Order of two Bloch levels at H in a hexagonal lattice with space group P6̄m2

A particle in the infinite continuum has H = −∇² + V, with

V = 0.5 C₁ + 0.2 C₂
C₁ = cos z
C₂ = [sin x − sin y − sin(x − y)] cos z

The coordinates are the phases bᵢ·r of the cell's reciprocal basis, so ∇² = ∂x² + ∂x∂y + ∂y² + 0.5∂z², with energies in units of ħ²b₁²/2m. Reciprocal vectors G = (h, j, l) have integer entries, and |G|² = h² + hj + j² + 0.5l².

At Bloch vectors ±k, with k = (1/3, 1/3, 1/2), sector A is odd under (x, y, z) → (−x + y, y, z) and (−y, x − y, −z). Sector B is even under (−x + y, y, z) and (−x + y, −x, −z). Bound their lowest levels, E_A and E_B, and Δ = E_B − E_A.

Bounds are rounded outwards (lower ones down, upper ones up). Percentages and bounds on Δ come from the printed numbers.

Term by term V ≥ −(0.5×1 + 0.2×3) = −1.1, and subdividing the cell proves V ≥ v = −1.02.

Sector A has symmetrized waves of kinetic energy 11/24, 35/24, 35/24, …, of which six are needed.

function | kinetic energy t | mean square
f₁ = [sin(2x/3 − y/3) − sin(x/3 − 2y/3) − sin(x/3 + y/3)] sin(z/2) | 11/24 | 3/4
f₂ = [sin(2x/3 − y/3) − sin(x/3 − 2y/3) − sin(x/3 + y/3)] sin(3z/2) | 35/24 | 3/4
f₃ = [cos(5x/3 − 4y/3) − cos(5x/3 − y/3) − cos(4x/3 − 5y/3) + cos(4x/3 + y/3) + cos(x/3 − 5y/3) − cos(x/3 + 4y/3)] sin(z/2) | 59/24 | 3/2
f₄ = [cos(5x/3 − 4y/3) − cos(5x/3 − y/3) − cos(4x/3 − 5y/3) + cos(4x/3 + y/3) + cos(x/3 − 5y/3) − cos(x/3 + 4y/3)] sin(3z/2) | 83/24 | 3/2
f₅ = [sin(2x/3 − y/3) − sin(x/3 − 2y/3) − sin(x/3 + y/3)] sin(5z/2) | 83/24 | 3/4
f₆ = [cos(5x/3 − 4y/3) − cos(5x/3 − y/3) − cos(4x/3 − 5y/3) + cos(4x/3 + y/3) + cos(x/3 − 5y/3) − cos(x/3 + 4y/3)] sin(5z/2) | 131/24 | 3/2

C₁f₁ = −(1/2) f₁ + (1/2) f₂
C₂f₁ = −(1/4) f₃ + (1/4) f₄
Vf₁ = −0.25 f₁ + 0.25 f₂ − 0.05 f₃ + 0.05 f₄
C₁f₂ = (1/2) f₁ + (1/2) f₅
C₂f₂ = (1/4) f₃ + (1/4) f₆
Vf₂ = 0.25 f₁ + 0.05 f₃ + 0.25 f₅ + 0.05 f₆

So f₁ has energy θ = 11/24 − 0.25 = 5/24, and squared couplings (after normalization) w₂ = 0.25² = 0.0625, w₃ = 0.05²×2 = 0.005 and w₄ = 0.05²×2 = 0.005. Orthogonal to f₁ and f₂, H ≥ t + v ≥ 35/24 − 1.02 = 263/600. So E = 0.151 is a lower bound if the Schur complement of H − E on f₁ and f₂ is nonnegative. Each other function lowers that by at most the product of its couplings over t + v − E, which leaves 3/4 × [[a, b], [b, c]], with
a = 43/750 − 0.005/(1931/1500) − 0.005/(3431/1500) ≥ 0.0512
c = 1961/1500 − 0.005/(1931/1500) − 0.0625/(3431/1500) − 0.005/(6431/1500) ≥ 1.2749
|b| = |0.25 + 0.005/(1931/1500)| ≤ 0.2539
As a > 0 and ac ≥ b², E_A ≥ 0.151. From above, f₁ + u f₂ has energy (5/24 + 0.5 u + (35/24) u²)/(1 + u²), and u = −0.19 gives E_A ≤ 0.161.

Sector B starts at t = 11/24, 35/24, 35/24, …, of which six are needed.

function | t | mean square
g₁ = [cos(2x/3 − y/3) + cos(x/3 − 2y/3) + cos(x/3 + y/3)] cos(z/2) | 11/24 | 3/4
g₂ = [cos(2x/3 − y/3) + cos(x/3 − 2y/3) + cos(x/3 + y/3)] cos(3z/2) | 35/24 | 3/4
g₃ = [sin(5x/3 − 4y/3) − sin(5x/3 − y/3) + sin(4x/3 − 5y/3) − sin(4x/3 + y/3) − sin(x/3 − 5y/3) + sin(x/3 + 4y/3)] cos(z/2) | 59/24 | 3/2
g₄ = [sin(5x/3 − 4y/3) − sin(5x/3 − y/3) + sin(4x/3 − 5y/3) − sin(4x/3 + y/3) − sin(x/3 − 5y/3) + sin(x/3 + 4y/3)] cos(3z/2) | 83/24 | 3/2
g₅ = [cos(2x/3 − y/3) + cos(x/3 − 2y/3) + cos(x/3 + y/3)] cos(5z/2) | 83/24 | 3/4
g₆ = [sin(5x/3 − 4y/3) − sin(5x/3 − y/3) + sin(4x/3 − 5y/3) − sin(4x/3 + y/3) − sin(x/3 − 5y/3) + sin(x/3 + 4y/3)] cos(5z/2) | 131/24 | 3/2

C₁g₁ = (1/2) g₁ + (1/2) g₂
C₂g₁ = −(1/4) g₃ − (1/4) g₄
Vg₁ = 0.25 g₁ + 0.25 g₂ − 0.05 g₃ − 0.05 g₄
C₁g₂ = (1/2) g₁ + (1/2) g₅
C₂g₂ = −(1/4) g₃ − (1/4) g₆
Vg₂ = 0.25 g₁ − 0.05 g₃ + 0.25 g₅ − 0.05 g₆

Here θ = 11/24 + 0.25 = 17/24, and w₂ = 0.25² = 0.0625, w₃ = 0.05²×2 = 0.005 and w₄ = 0.05²×2 = 0.005. Keeping g₁ and g₂, with E = 0.438 below 35/24 − 1.02:
a = 811/3000 − 0.005/(3001/3000) − 0.005/(6001/3000) ≥ 0.2628
c = 3061/3000 − 0.005/(3001/3000) − 0.0625/(6001/3000) − 0.005/(12001/3000) ≥ 0.9828
|b| = |0.25 − 0.005/(3001/3000)| ≤ 0.2451
As a > 0 and ac ≥ b², E_B ≥ 0.438. From above, g₁ + u g₂ has energy (17/24 + 0.5 u + (35/24) u²)/(1 + u²), and u = −0.3 gives E_B ≤ 0.633.

So far 0.277 ≤ Δ ≤ 0.482, which already puts A lower. Now let P project on a sector's n functions of least kinetic energy, listed above or not. Ritz's upper bound ignores the rest. Schur's lower bound keeps the couplings to them, but lowers V to −1.02 among them. Aronszajn's lowers W = V + 1.02 ≥ 0 to WP(PWP)⁻¹PW, and also bounds the second level, which Temple's inequality needs.

sector | n | Ritz (upper) | Schur | Aronszajn | Temple | (upper − best lower)/splitting | time
A | 1 | 0.21 | 0.04 | 0.06 | −0.11 | 32% | 4 ms
A | 3 | 0.1602 | 0.1516 | 0.1519 | 0.1445 | 1.8% | 5 ms
A | 9 | 0.15413 | 0.15401 | 0.15401 | 0.15362 | 0.025% | 4 ms
A | 21 | 0.1540362 | 0.1540334 | 0.1540334 | 0.1540175 | 0.00059% | 6 ms
B | 1 | 0.71 | 0.28 | 0.32 | no bound | 82% | 4 ms
B | 3 | 0.6327 | 0.6243 | 0.6244 | 0.6143 | 1.8% | 4 ms
B | 9 | 0.62823 | 0.62802 | 0.62803 | 0.62733 | 0.042% | 3 ms
B | 21 | 0.6280705 | 0.6280678 | 0.6280678 | 0.6280503 | 0.00057% | 5 ms

Hence 0.4740316 ≤ Δ ≤ 0.4740371, and A is lower. Among all the levels at this k (uncertified), E_A is band 2 and E_B is band 5.

First-order perturbation theory gives Δ = 0.5. Second order gives 5/24 − 0.0625/1 − 0.005/2 − 0.005/3 ≈ 0.1417 for A, which is provably too low, by about 2.6% of |Δ|. For B it gives 17/24 − 0.0625/1 − 0.005/2 − 0.005/3 ≈ 0.6417, which is provably too high, by about 2.9% of |Δ|.

Against E_A ≈ 0.1540337 (from a more precise calculation), at n = 9 the Ritz value, 0.1541293, is 0.0000956 too high and the Schur bound, 0.1540141, is 0.0000196 too low. The omitted part of the state has mean kinetic energy 5.5 and mean potential −0.2 (uncertified), where the bound assumes −1.02. Giving every omitted function the least of their kinetic energies, 107/24, makes the Schur bound 0.1539768, which multiplies its error by 2.9. Using the floor −1.1 instead makes the Schur bound 0.1540119, which multiplies its error by 1.1.